# A lower bound from separate bonds, with squares for the couplings between them: one B–C σ bond and one C–O π bond of the molecule B=C=O

The molecule CHBO (SMILES B=C=O). Bond lengths in Å: B–C 1.39; C–O 1.18. We keep 4 electrons in 4 atom-centred combinations of RHF/def2-SVP orbitals, and freeze the other 16. They are 1 = sp(B→C), 2 = sp(C→B), 3 = p(C), 4 = p(O). Only the Coulomb integrals (pp|qq) and the larger exchange integrals (pq|pq) are kept, and the mean field of the others is included in h.

H = Σ h_pq E_pq + ½ Σ (pq|rs) (E_pq E_rs − δ_qr E_ps), where E_pq = a†_p↑ a_q↑ + a†_p↓ a_q↓. It is defined by these rounded integrals, in units of 10 millihartree, with h_pq = h_qp and (pq|rs) = (qp|rs) = (rs|pq). Any others are zero.
h11 = −130, h22 = −200, h33 = −185, h44 = −171, h12 = −60, h34 = −19
(11|11) = 63, (11|22) = 52, (11|33) = 40, (11|44) = 24, (22|22) = 90, (22|33) = 66, (22|44) = 33, (33|33) = 66, (33|44) = 39, (44|44) = 82
(23|23) = 9

Proved bounds are rounded outwards, the gaps between them come from the printed numbers, and a number after “at most” is rounded up. Means, estimates and other approximate numbers below are rounded one at a time, so a list of them can miss its exact total in the last digit, and one that shows as zero may just be small. The bounds and gains that are used to compare choices come from unrounded coefficients, so a proof with rounded ones can differ from them. Choices that are combined are tuned again together, so their gains do not simply add.

The aim is to bound the lowest energy E of 4 electrons from below, while solving nothing larger than two orbitals. Write E12 for E_pq with p = 1 and q = 2, n1 = E11, T12 = E12 + E21, d1 = n1 (n1 − 1)/2 for double occupation, and |X|² = X†X.

An exchange integral K = (pq|pq) contributes −½ K n_p n_q − 2K S_p·S_q + K P_pq to H, where S_p is the spin in orbital p and P_pq = (E_pq² + E_qp²)/2 moves a pair. Between fragments, count its first term as part of the Coulomb repulsion.

## Choosing the fragments

Keep together pairs of orbitals that form bonds in the Hartree–Fock state, and give each fragment the number of electrons that it has there, rounded:
A: orbitals 1 and 2, joined by h12 = −60, with two electrons
B: orbitals 3 and 4, joined by h34 = −19, with two electrons
Solving each bond in the mean field of the rest gives occupations near m = (0.8, 1.2, 0.7, 1.3). The potential that these put on each orbital from the other fragments is (59.2, 85.95, 105.8, 58.8). Measure each fragment's excess of electrons Q, and each bond's dipole D, from them:
QA = n1 + n2 − 2, QB = n3 + n4 − 2
DA = (n1 − n2)/2 + 0.2, DB = (n3 − n4)/2 + 0.3

Then, with the mean field's double counting as the constant,
H = −150.5 + HA + HB + W − 18 S2·S3 + 9 P23
HA = −70.8 n1 − 114.05 n2 + 63 d1 + 90 d2 + 52 n1 n2 − 60 T12
HB = −79.2 n3 − 112.2 n4 + 66 d3 + 82 d4 + 39 n3 n4 − 19 T34
W = 39.625 QA QB + 22.25 QA DB − 15.25 QB DA − 12.5 DA DB

## A trial state

Each bond's lowest singlet comes from a 3 × 3 matrix. With the electrons created in the order of their orbitals, up before down, the fragments' states are close to
φA = 32|20⟩ + 44|↑↓⟩ − 44|↓↑⟩ + 50|02⟩, with ⟨HA⟩ ≈ −244.19 and ⟨DA²⟩ ≈ 0.44
φB = 21|20⟩ + 49|↑↓⟩ − 49|↓↑⟩ + 50|02⟩, with ⟨HB⟩ ≈ −179.90 and ⟨DB²⟩ ≈ 0.31
From the unrounded means, their product Φ has an energy of about −574.59. Mixing in a little of what the couplings do to it, in amounts that are tuned numerically with the whole of H, gives
ψ = (1 + 0.06 DA DB) Φ
and summing exactly over its determinants shows that E ≤ −574.70.

## A first bound

Each P_pq − 2 S_p·S_q is at least −1, as its two parts act on different occupations, so the exchange contributes at least −9. W has only cross terms, and since 2xy ≥ −x² − y², it becomes a sum of squares once enough of each Q² and D² is added. What is added is subtracted from that fragment's Hamiltonian. The amounts are tuned numerically. A Q² costs nothing so long as the fragment still prefers its own number of electrons, but a D² costs its mean value, so the tuning keeps those small.

Completing squares exactly, with the last Q eliminated, confirms that
W + 55.6 QA² + 31.5 QB² + 8.4 DA² + 11.7 DB² ≥ 0.
Subtract from each fragment's Hamiltonian all the terms that were added for it to complete squares, and also μQ, with μ = −12, which changes nothing as the Q add up to zero. Its lowest levels with each number of electrons, rounded down, are then these.

| fragment | 0 | 1 | 2 | 3 | 4 |
| --- | --- | --- | --- | --- | --- |
| A | −246.74 | −225.69 | −247.92 | −203.16 | −207.44 |
| B | −151.06 | −166.20 | −183.79 | −178.23 | −181.86 |

Adding the lowest of each gives E ≥ −150.5 − 9 − 247.92 − 183.79 = −591.21.

The lower bound is at most 16.51 below the upper bound. Evaluating each nonnegative part in ψ shows where that slack lies.

| part | slack |
| --- | --- |
| the bound on the exchange | 9.00 |
| the quadratic form | 7.10 |
| fragment A, above its lowest level | 0.12 |
| fragment B, above its lowest level | 0.28 |
| rounding of the total and of the rows above | 0.01 |

## What to improve

The couplings lower the energy from Φ to ψ by only about 0.11, as they act at second order, while this bound pays for them at first order. The cure is to use squares whose large part gives zero on Φ.

With the best coefficients, better squares would gain this much (computed, not proved).

| better squares for | gain |
| --- | --- |
| the exchange | 6.93 |
| the dipoles | 6.95 |

Treat the exchange and the dipoles. Together they could gain about 15.13.

Besides rounding, two things can make a proof fall short: its tuning leaves safety margins, and it doesn't split a coupling between two fragments if either unrounded part would be under a fifth of it.

## Squares for the exchange

The spin S_p of one orbital in a bond turns the bond's singlet into its triplet. So does the anti-Hermitian spin current S_pq − S_qp, where S_pq = ½ a_p† σ a_q with σ the Pauli matrices. A combination Y of the two annihilates the singlet if, apart from its sign, the current's coefficient is the covalent amplitude divided by the sum of the ionic ones. Rounding that gives
Y2 = S2 + 0.54(S12 − S21)

For a spin S_r in another fragment, summing over components, |α Y_p + ½ τ S_r|²/α = τ S_p·S_r + α |Y_p|² + (τ²/4α) S_r², and α can grow until an excited level of p's fragment comes down to its ground state. With tuned values, and rounding up,
−18 S2·S3 + 85|Y2|² + 0.96 S3² ≥ 0

Removing a pair from orbital p, with b_p = a_p↓ a_p↑, either starts from Q > 0 in its fragment or ends at Q < −1. With brackets for the projectors on these, and e_p = 1 − n_p + d_p for an empty orbital, the squares |α b_p [Q > 0] + τ b_q|²/α + |α′ b_p† [Q < −1] + τ b_q†|²/α′ give, after rounding up,
9 P23 + 79 d2 [QA > 0] + 1.03 d3 + 116 e2 [QA < −1] + 0.7 e3 ≥ 0

## Squares for the dispersion

Give half of each product of two dipoles to each of its bonds. The terms of W with a dipole are then Σ D V, where the fields are
VA = −15.25 QB − 6.25 DB
VB = 22.25 QA − 6.25 DA
D doesn't vanish on a bond's state φ, but the anti-Hermitian current E_pq − E_qp excites φ in nearly the same way. So R = D + y (E_pq − E_qp) nearly annihilates it, when y minimizes the length of Rφ:
RA = DA − 0.45(E12 − E21), with ⟨|RA|²⟩ ≈ 0.000 in φA
RB = DB − 0.33(E34 − E43), with ⟨|RB|²⟩ ≈ 0.011 in φB
The current drops out of the cross term of the square w |R + V/2w|² = w |R|² + D V + V²/4w, because it commutes with V. That replaces D V by −V²/4w, a polarization energy, and subtracts w |R|² from the bond's Hamiltonian. So w can grow until that brings one of the bond's other levels down to φ. Tuning all the coefficients together gives w = 45.9 for A and w = 26.4 for B. What is left of W is its terms with two Q, which we call W′.

## The improved bound

Completing squares exactly, with the last Q eliminated, confirms that
W′ − VA²/183.6 − VB²/105.6 + 29.3 QA² + 26.3 QB² + 0.7 DA² + 0.4 DB² ≥ 0.
Subtract from each fragment's Hamiltonian all the terms that were added for it to complete squares, and also μQ, with μ = −4, which changes nothing as the Q add up to zero. Its lowest levels with each number of electrons, rounded down, are then these.

| fragment | 0 | 1 | 2 | 3 | 4 |
| --- | --- | --- | --- | --- | --- |
| A | −243.07 | −243.46 | −244.53 | −242.95 | −198.77 |
| B | −116.32 | −152.02 | −181.09 | −180.56 | −179.45 |

Adding the lowest of each gives E ≥ −150.5 − 244.53 − 181.09 = −576.12.

The lower bound is at most 1.42 below the upper bound. Evaluating each nonnegative part in ψ shows where that slack lies.

| part | slack |
| --- | --- |
| the squares for S2·S3 | 0.45 |
| the squares for P23 | 0.28 |
| the square with RA | 0.02 |
| the square with RB | 0.37 |
| the quadratic form | 0.20 |
| fragment A, above its lowest level | 0.04 |
| fragment B, above its lowest level | 0.05 |
| rounding of the total and of the rows above | 0.01 |

## Result

So −576.12 ≤ E ≤ −574.70 is proved for this Hamiltonian. The window is 1.42 wide (about 14 millihartree). Diagonalizing in floating point gives E ≈ −574.91, which isn't part of the proof.